Conditions for an energy difference from 2-RDM bounds: 12 electrons in 8 orbitals of the molecule C[Se]O with its Se–O bond stretched to 2.90 Å

The molecule CH₄OSe (SMILES C[Se]O), with its Se–O bond stretched from 1.81 to 2.90 Å. Bond lengths in Å: O–H7 0.96. We keep 12 electrons in 8 atom-centred combinations of RHF/def2-SVP orbitals, and freeze the other 40. They are 1 = sp(O→H7), 2 = s(H7), 3 = sp(O), 4 = s(Se), 5 = p(Se→O), 6 = p(O→Se), 7 = p(O), 8 = p(Se).

H = Σ h_pq E_pq + ½ Σ (pq|rs)(E_pq E_rs − δ_qr E_ps), where E_pq = a_p†a_q + b_p†b_q, and a and b annihilate up and down electrons. Our bounds are for this finite model, defined by these rounded integrals, with h_pq = h_qp, (pq|rs) = (qp|rs) = (rs|pq) and all others zero. Repulsion integrals under 5 were replaced by their mean field. All energies are in millihartree.
h11 = −6084, h22 = −3788, h33 = −5838, h44 = −3586, h55 = −3283, h66 = −5488, h77 = −5490, h88 = −3101, h12 = −411, h13 = −303, h14 = 7, h15 = 1, h16 = −42, h23 = −240, h24 = −12, h25 = −25, h26 = −58, h34 = −3, h35 = −6, h36 = −134, h38 = 7, h45 = −277, h46 = 38, h47 = 3, h48 = −4, h56 = 28, h58 = −1, h68 = −1, h78 = −1
(11|11) = 1073, (11|22) = 552, (11|33) = 699, (11|44) = 172, (11|55) = 201, (11|66) = 763, (11|77) = 783, (11|88) = 170, (22|22) = 764, (22|33) = 375, (22|44) = 151, (22|55) = 170, (22|66) = 420, (22|77) = 430, (22|88) = 151, (33|33) = 872, (33|44) = 175, (33|55) = 206, (33|66) = 710, (33|77) = 726, (33|88) = 174, (44|44) = 515, (44|55) = 422, (44|66) = 188, (44|77) = 174, (44|88) = 430, (55|55) = 428, (55|66) = 223, (55|77) = 203, (55|88) = 378, (66|66) = 753, (66|77) = 684, (66|88) = 185, (77|77) = 773, (77|88) = 172, (88|88) = 432
(12|12) = 21, (13|13) = 43, (16|16) = 75, (17|17) = 80, (23|23) = 16, (26|26) = 8, (27|27) = 8, (36|36) = 111, (37|37) = 116, (45|45) = 83, (48|48) = 89, (56|56) = 5, (58|58) = 25, (67|67) = 39
(11|12) = 6, (11|13) = 65, (11|18) = −6, (11|36) = −11, (11|45) = 32, (11|46) = −10, (11|56) = −16, (22|12) = 44, (22|13) = 33, (22|23) = −58, (22|24) = −6, (22|25) = −8, (22|26) = −12, (22|36) = −12, (22|45) = 24, (22|48) = 6, (33|12) = −30, (33|13) = −40, (33|16) = −24, (33|23) = 53, (33|26) = 9, (33|36) = −11, (33|45) = 33, (33|46) = −9, (33|56) = −14, (44|16) = 6, (44|26) = 7, (44|35) = −7, (44|36) = 18, (44|45) = −9, (44|56) = −6, (55|16) = 9, (55|23) = 5, (55|26) = 9, (55|35) = −5, (55|36) = 24, (55|45) = 20, (66|12) = −11, (66|13) = 25, (66|16) = 13, (66|23) = 23, (66|26) = 9, (66|36) = 26, (66|45) = 38, (66|46) = −9, (66|56) = −11, (77|12) = −10, (77|13) = 31, (77|23) = 22, (77|26) = 6, (77|45) = 33, (77|46) = −9, (77|56) = −12, (88|16) = 6, (88|26) = 7, (88|35) = −5, (88|36) = 16
(12|13) = 7, (12|23) = −8, (13|16) = −5, (13|23) = −15, (13|36) = −17, (16|26) = 5, (16|36) = 48, (17|27) = 6, (17|37) = 54, (17|67) = 7, (23|36) = 5, (26|36) = 11, (27|37) = 10, (35|36) = −5, (36|45) = 6, (36|56) = 5, (37|67) = 10, (45|56) = 8

Let Δ be the energy of the lowest doublet with 11 electrons less that of the lowest singlet with 12, which is an ionization energy within these orbitals. The difference of two lower bounds only estimates Δ. A rigorous window takes each lower bound against the other state's upper bound, so its width is the sum of the two gaps. Which conditions narrow it? The variational 2-RDM (two-electron reduced density matrix) lower bound, or bootstrap, is a semidefinite program. Its unknowns are the one- and two-body moments (expectation values), and it minimizes ⟨H⟩ under conditions that the true state meets. The moments that it finds, the minimizer, need not be those of any state. They can be taken real, and averaged over spin rotations. For an open shell, averaging over rotations makes the program smaller but the bound weaker. We start with the sum rules ⟨N⟩ = 12, ⟨E_pq N⟩ = 12⟨E_pq⟩ and ⟨S²⟩ = 0 for the singlet, or ⟨N⟩ = 11, ⟨E_pq N⟩ = 11⟨E_pq⟩ and ⟨S²⟩ = ¾ for the doublet, and with ⟨O†O⟩ ≥ 0 for every O that removes two electrons (the P condition), adds two (Q) or moves one (G). At each step we try further conditions, going on to larger ones, up to a limit, if none gains much. We shortlist them by their results, and from that list keep for both states the cheapest that narrows the window at least three quarters as much as the best. Where a cost differs between the states we give the larger.

For orbital 1, say, α1 = a1†a1, β1 = b1†b1, α1′ = 1 − α1, n1 = E11, m1 = 2 − n1, q1 = n1 − 1, S1 is its spin, and z1 and s1 project on zero and single occupation. Numbers are computed in floating point unless they are called proved. Proved bounds are rounded outwards. Unproved energies and gains can be off by 1 in their last digit, as we round them so that they add up. Working uses the printed numbers, an expectation value given without working uses the unrounded moments, and a 0 may be a small number rounded.

The upper bounds come from trial states. Their main configurations are given as the number of electrons in each orbital, with their weights rounded down.
With 12 electrons, the lowest singlet eigenvector is at −32288.452, with 11221122 44.8%, 20221122 36.8%, 02221122 5.7%, 11220222 4.8%, 20220222 2.8%, 20222022 0.95%.
With 11 electrons, the lowest doublet eigenvector is at −31969.278, with 11221121 45.1%, 20221121 38.3%, 02221121 5.5%, 20222021 2.1%, 11121221 1.6%, 11222021 1.4%.
They put Δ at 319.174.

Step 1. P, Q and G leave gaps of 2.904 and 11.864. So the difference of the two lower bounds has an error of −8.960, and the window on Δ has width 14.768.

We look at the singlet. We show a few of the moments, rounded, in units of 10⁻⁴. We mostly pick ones that differ a lot from the trial state's, or that a test below depends on.
moment | meaning | trial state | minimizer
z7 | p(O) empty | 3 | 11
S1·S5 | spin correlation of sp(O→H7) and p(Se→O) | −230 | −346
S1·S6 | spin correlation of sp(O→H7) and p(O→Se) | 208 | 326
S2·S5 | spin correlation of s(H7) and p(Se→O) | 201 | 315
S5·S7 | spin correlation of p(Se→O) and p(O) | 0 | −27
E23 | an electron from sp(O) to s(H7) | 30 | 42
E17² | a pair from p(O) to sp(O→H7) | −77 | −163
Against the trial state, the minimizer changes the terms of H that move no electrons by −2.90. Among the others, it saves most on moving a pair from p(O) to sp(O→H7) (−0.69), then an electron from sp(O) to s(H7) (−0.44), then an electron from p(Se→O) to p(O→Se) (−0.29).

To find the numbered tests, we scan thousands of simple inequalities at the minimizer, and pick a few that it breaks, favouring short ones with a large estimated gain.

(1) An odd number of electrons in p(Se→O) and p(Se) leaves a net spin. With Y = q5 − m8 and T = S5 + 2 S7 + S8, Y + 2Tz is odd, so its square is at least 1, and averaging over rotations gives 3Y² + 4T² ≥ 3.
⟨Y²⟩ = ⟨1 + m8 − s5 + 2 z8 − 2 q5m8⟩ = 10000 + 37 − 8878 + 2(5) − 2(37) = 1095
⟨T²⟩ = ⟨¾ s5 + 3 s7 + ¾ s8 + 4 S5·S7 + 2 S5·S8 + 4 S7·S8⟩ = ¾(8878) + 3(26) + ¾(28) + 4(−27) + 2(0) + 4(−1) = 6645.5
⟨3Y² + 4T² − 3⟩ = 3(1095) + 4(6645.5) − 30000 = −133, which is impossible. The trial state gives 1.3.

We look at the doublet.
moment | meaning | trial state | minimizer
m7 | holes in p(O) | 10 | 3418
q5q8 | excess electrons in p(Se→O) times excess electrons in p(Se) | −12 | −371
q6q8 | excess electrons in p(O→Se) times excess electrons in p(Se) | 3 | 805
S7·S8 | spin correlation of p(O) and p(Se) | −1 | −1840
E23 | an electron from sp(O) to s(H7) | 115 | 192
Against the trial state, the minimizer changes the terms of H that move no electrons by −31.73. Among the others, it saves most on moving an electron from sp(O) to s(H7) (−2.50), then an electron from sp(O→H7) to p(O→Se) (−1.42), then an electron from s(Se) to p(Se→O) (−0.93).

(2) An orbital that is empty or doubly occupied acts as a spin ½ (Anderson's pseudospin), which adding a pair flips. W = ¼[(n6 − 1)(n8 − 1) − (E68² + E86²)] is a product of the pseudospins of p(O→Se) and p(Se). It is ¼ or −¾ if neither is singly occupied, and otherwise 0. So W ≤ ¼(1 − s8).
⟨¼(1 − s8) − W⟩ = ⟨¼ − ¼ s8 − ¼ q6q8 + ½ E86²⟩ = 2500 − ¼(9442) − ¼(805) + ½(−8) ≈ −66, which is impossible. The trial state gives 4.8.

(3) X = q5 + q8, the electrons in p(Se→O) and p(Se) less 2, takes integer values, so X² ≥ X.
⟨X⟩ = ⟨q5 + q8⟩ = 833 + 554 = 1387
⟨X²⟩ = ⟨2 − s5 − s8 + 2 q5q8⟩ = 20000 − 8938 − 9442 + 2(−371) = 878
⟨½X(X − 1)⟩ = ½(878) − ½(1387) = −254.5, which is impossible. The trial state gives 233. Mixing in 254.5/487.5 ≈ 52% of the trial state would repair it, so alone it can close at most that much of the gap.

Erdahl's T1 condition is ⟨O†O + OO†⟩ ≥ 0 for any sum O of products of three annihilators. The three-body terms cancel. T2 is like T1, but for products of a creator followed by two annihilators. Braces limit O to some orbitals. Three sets in braces give the orbitals for each of O's three factors. Doublet or quartet limits O to that spin. We can ask that a few orbitals have a positive reduced density matrix, with only the electron numbers and spins that the other orbitals can complete. Its higher moments are new unknowns, shared with any other condition on those orbitals.
A condition's cost is its number of Lagrange multipliers: one for an equation or inequality, and r(r + 1)/2 for each spin block with r rows, which makes 6304 for P, Q and G. Its gain is the rise in the bound when we add it and solve again.
To search for good orbitals for a type of condition, we estimate the gains of many choices for one state, solve with up to three of the most promising, and list the best for that state. Other candidates may just take the orbitals of a numbered test. In all we solve with 19 conditions, and list 13. From a long list like this one we also drop some at random, but never the best of all for that state.
condition | cost | singlet's gain | doublet's gain | error | width
(3) alone | 1 | 0.000 | 0.877 | −8.083 | 13.891
(2) alone | 1 | 0.000 | 0.043 | −8.917 | 14.725
density matrix of {5,8} | 15 | 0.000 | 0.877 | −8.083 | 13.891
density matrix of {5,7,8} | 104 | 0.075 | 1.037 | −7.998 | 13.656
quartet T2 on {1,2,3,5,6}†{1,6}{2,6} | 120 | 0.233 | 0.352 | −8.841 | 14.183
(1) for every choice of orbitals | 168 | 0.072 | 0.000 | −9.032 | 14.696
T2 on {5,6}†{1,8}{2,5,6} | 378 | 0.238 | 0.698 | −8.500 | 13.832
density matrices of {1,2,6}, {4,6,8}, {5,6,7} and {5,6,8} | 416 | 1.009 | 7.131 | −2.838 | 6.628
T2 on {1,2,6} | 423 | 0.438 | 0.436 | −8.962 | 13.894
T2 on {5,6,8} | 423 | 0.000 | 0.692 | −8.268 | 14.076
T2 on {1,2,6}†{1,2}{1,2,5,6} | 786 | 0.689 | 1.038 | −8.611 | 13.041
quartet T2 on {2,5,6,8}†{1,5,6,8}{2,5,6,8} | 820 | 0.243 | 1.244 | −7.959 | 13.281
T1 on {1,2,3,6,7} | 875 | 0.492 | 1.032 | −8.420 | 13.244
We keep the density matrices of {1,2,6}, {4,6,8}, {5,6,7} and {5,6,8}, and the gaps become 1.895 and 4.733.

Step 2. The doublet has the larger gap.
moment | meaning | trial state | minimizer
m7 | holes in p(O) | 10 | 1315
q1q6 | excess electrons in sp(O→H7) times excess electrons in p(O→Se) | −21 | 387
S7·S8 | spin correlation of p(O) and p(Se) | −1 | −954
E23 | an electron from sp(O) to s(H7) | 115 | 158
E65q2 | an electron from p(Se→O) to p(O→Se), times excess electrons in s(H7) | −1693 | −1836

The negative eigenvalues of the whole T1 matrix, over spin orbitals, add up to −1573 in those units, with most weight on products of the orbitals 125 (13%), 568 (8%), 126 (8%) and 128 (8%). Those of T2 add up to −5875, led by 6†12 (5%), 5†12 (3%), 8†12 (3%) and 7†78 (2%).

(4) This tests the amplitude for moving an electron from p(Se→O) to p(O→Se) with the T2 operators u = b6†a1a2, v = b5†a1a2 and w = b6†a2a6, writing (u,v) for ⟨u†v + vu†⟩.
(u,u) = ⟨α1α2β6′ + α1′α2′β6⟩ = ⟨¼ + ¼ q1q2 − ¼ q1q6 − ¼ q2q6 + ⅓ S1·S2 + ⅓ S1·S6 + ⅓ S2·S6⟩ = 18
(v,v) = ⟨α1α2β5′ + α1′α2′β5⟩ = ⟨¼ + ¼ q1q2 − ¼ q1q5 − ¼ q2q5 + ⅓ S1·S2 + ⅓ S1·S5 + ⅓ S2·S5⟩ = 22
(w,w) = ⟨α2α6β6′ + α2′α6′β6⟩ = ⟨½ s6 + ⅔ S2·S6⟩ = 3814
(u,v) = ⟨b6†b5 − b6†b5α1 − b6†b5α2⟩ = ⟨−⅙ E65 − ⅓ E65q1 − ⅓ E65q2 − ⅙ E15E61 − ⅙ E25E62⟩ = 37
(u,w) = ⟨−a6†a1α2 + a6†a1β6⟩ = ⟨−⅙ E61 + ½ E61n6 − ⅙ E61q2 + ⅙ E21E62⟩ = −232
(v,w) = ⟨a6†b5†b6a1⟩ = ⟨⅙ E51 + ⅙ E51q6 + ⅓ E61E56⟩ = 27
For O = 13u − 10v + w, (O,O) = 169(18) + 100(22) + 3814 − 260(37) + 26(−232) − 20(27) = −7136, which is impossible. The trial state gives 3998.

We solve with 11 conditions, and list 7.
condition | cost | singlet's gain | doublet's gain | error | width
T2 on {5,6}†{2}{1,6} | 46 | 0.019 | 0.168 | −2.689 | 6.441
quartet T2 on {2,3,5,6,8}†{1,2}{2,5,6} | 325 | 0.058 | 0.499 | −2.397 | 6.071
density matrices of {1,2,3}, {1,2,5}, {1,2,8} and {5,7,8} | 416 | 0.223 | 0.399 | −2.662 | 6.006
T1 on {1,2}{2,5,6}{2,3,6,8} | 735 | 0.023 | 0.463 | −2.398 | 6.142
quartet T2 on {1,2,3,4}†{1,2,5,6}{2,3,5,6} | 820 | 0.246 | 0.490 | −2.594 | 5.892
density matrix of {1,2,5,6} | 847 | 0.791 | 1.378 | −2.251 | 4.459
T2 on {1,3,5,6,8}†{2}{1,3,5,6} | 1030 | 0.030 | 0.508 | −2.360 | 6.090
We keep the density matrix of {1,2,5,6}, and the gaps become 1.104 and 3.355.

Step 3. The doublet has the larger gap.
moment | meaning | trial state | minimizer
m7 | holes in p(O) | 10 | 1101
S1·S8 | spin correlation of sp(O→H7) and p(Se) | −139 | −238
S7·S8 | spin correlation of p(O) and p(Se) | −1 | −768
E23 | an electron from sp(O) to s(H7) | 115 | 191
E21q8 | an electron from sp(O→H7) to s(H7), times excess electrons in p(Se) | 14 | 140

(5) This tests the amplitude for moving an electron from sp(O→H7) to s(H7) with the T2 operators u = E18a8, v = E28a8 and w = E65a8.
(u,u) = ⟨½ − ½ s8 − ½ q1q8⟩ = 5000 − ½(9855) − ½(73) = 36
(v,v) = ⟨½ − ½ s8 − ½ q2q8⟩ = 5000 − ½(9855) − ½(−68) = 106.5
(w,w) = ⟨½ − ½ q5q6 + ½ q5q8 − ½ q6q8 − 2 S5·S6⟩ = 5000 − ½(−596) + ½(−79) − ½(59) − 2(−4779) = 14787
(u,v) = ⟨−½ E21q8⟩ = −½(140) = −70
(u,w) = ⟨½ E81E65⟩ = ½(804) = 402
(v,w) = ⟨½ E82E65⟩ = ½(266) = 133
For O = 20u + 12v − w, (O,O) = 400(36) + 144(106.5) + 14787 + 480(−70) − 40(402) − 24(133) = −8349, which is impossible. The trial state gives 14137.

(6) An odd number of electrons in p(Se) leaves a net spin. With Y = q8 and T = 2 S1 + 2 S2 + S8, Y + 2Tz is odd, so 3Y² + 4T² ≥ 3.
⟨Y²⟩ = ⟨1 − s8⟩ = 10000 − 9855 = 145
⟨T²⟩ = ⟨3 s1 + 3 s2 + ¾ s8 + 8 S1·S2 + 4 S1·S8 + 4 S2·S8⟩ = 3(5031) + 3(5027) + ¾(9855) + 8(−3733) + 4(−238) + 4(67) ≈ 7017
⟨3Y² + 4T² − 3⟩ = 3(145) + 4(7017) − 30000 = −1497, which is impossible. The trial state gives 752. So alone it can close at most 1497/2249 ≈ 67% of the gap.

T2′ extends T2 by letting each of its two squares add its own single annihilators, on any of the same orbitals, to O.
We solve with 18 conditions, and list 11.
condition | cost | singlet's gain | doublet's gain | error | width
(6) alone | 1 | 0.000 | 0.022 | −2.229 | 4.437
(5) with any coefficients | 6 | 0.000 | 0.026 | −2.225 | 4.433
(6) for every choice of orbitals | 168 | 0.005 | 0.022 | −2.234 | 4.432
T1 on {2,3}{1,2,3}{1,3,5,6} | 328 | 0.000 | 0.148 | −2.103 | 4.311
density matrices of {1,2,3}, {1,2,4}, {1,2,8} and {5,7,8} | 416 | 0.272 | 0.431 | −2.092 | 3.756
T2 on {5,7,8} | 423 | 0.046 | 0.000 | −2.297 | 4.413
quartet T2 on {1,3,5,6,7,8}†{1,3,8}{2,3,8} | 666 | 0.001 | 0.212 | −2.040 | 4.246
T1 on {1,2}{5,8}{2,3,4,5,6,7,8} | 1291 | 0.000 | 0.090 | −2.161 | 4.369
density matrices of {1,2,3,6} and {1,2,3,8} | 1694 | 0.510 | 1.116 | −1.645 | 2.833
T1 on {1,2,3,5,6,7} | 2695 | 0.177 | 0.670 | −1.758 | 3.612
T2′ on {1,6,8}†{1,2}{2,3,5,6,8} | 2793 | 0.043 | 0.255 | −2.039 | 4.161
We keep the density matrices of {1,2,3,6} and {1,2,3,8}, and the gaps become 0.594 and 2.239.

Step 4. The doublet has the larger gap.
moment | meaning | trial state | minimizer
m7 | holes in p(O) | 10 | 974
q6 | excess electrons in p(O→Se) | 243 | 1091
S7·S8 | spin correlation of p(O) and p(Se) | −1 | −675
E23 | an electron from sp(O) to s(H7) | 115 | 152
E52 | an electron from s(H7) to p(Se→O) | 150 | 266

We solve with 9 conditions, and list 6.
condition | cost | singlet's gain | doublet's gain | error | width
density matrices of {1,2,4}, {1,2,7}, {1,3,4} and {5,7,8} | 416 | 0.079 | 0.015 | −1.709 | 2.739
T2 on {1,2,5,6,8}†{1,2}{1,6,8} | 1865 | 0.000 | 0.017 | −1.628 | 2.816
T2 on {5,6,7,8} | 2380 | 0.052 | 0.012 | −1.685 | 2.769
T1 on {5,8}{4,5,6,8}{1,2,3,4,6,7,8} | 2511 | 0.000 | 0.053 | −1.592 | 2.780
T2 on {1,2,5,6,8}†{1,2,8}{1,2,5,6,8} | 6600 | 0.000 | 0.038 | −1.607 | 2.795
T1 on {1,2,3,4,5,6,7} | 6958 | 0.042 | 0.418 | −1.269 | 2.373
We keep T1 on {1,2,3,4,5,6,7}, and the gaps become 0.552 and 1.821.

In one more step we find no promising test that differs much from the earlier ones. We solve with 8 conditions, but the one that we would keep narrows the window by only 5%. We stop without it.

For comparison, P, Q and G would leave 1.846 and 9.203 with all of T1 at a cost of 15792, or 0.060 and 3.922 with all of T2′ at a cost of 164856.

For the member of the multiplet with Sz = S, which S₊ annihilates, instead of the average over rotations, P, Q and G alone would cost 18200 and leave an energy gap of 7.870 for the doublet.

For the conditions that we kept, the Lagrange multipliers write H as a constant plus terms with nonnegative expectation values (a sum-of-squares certificate, too long to print). Rounding them and the trial states, checking in exact arithmetic and rounding the result outwards proves −32289.004 ≤ E(singlet) ≤ −32288.451 and −31971.100 ≤ E(doublet) ≤ −31969.277.
So 317.351 ≤ Δ ≤ 319.727.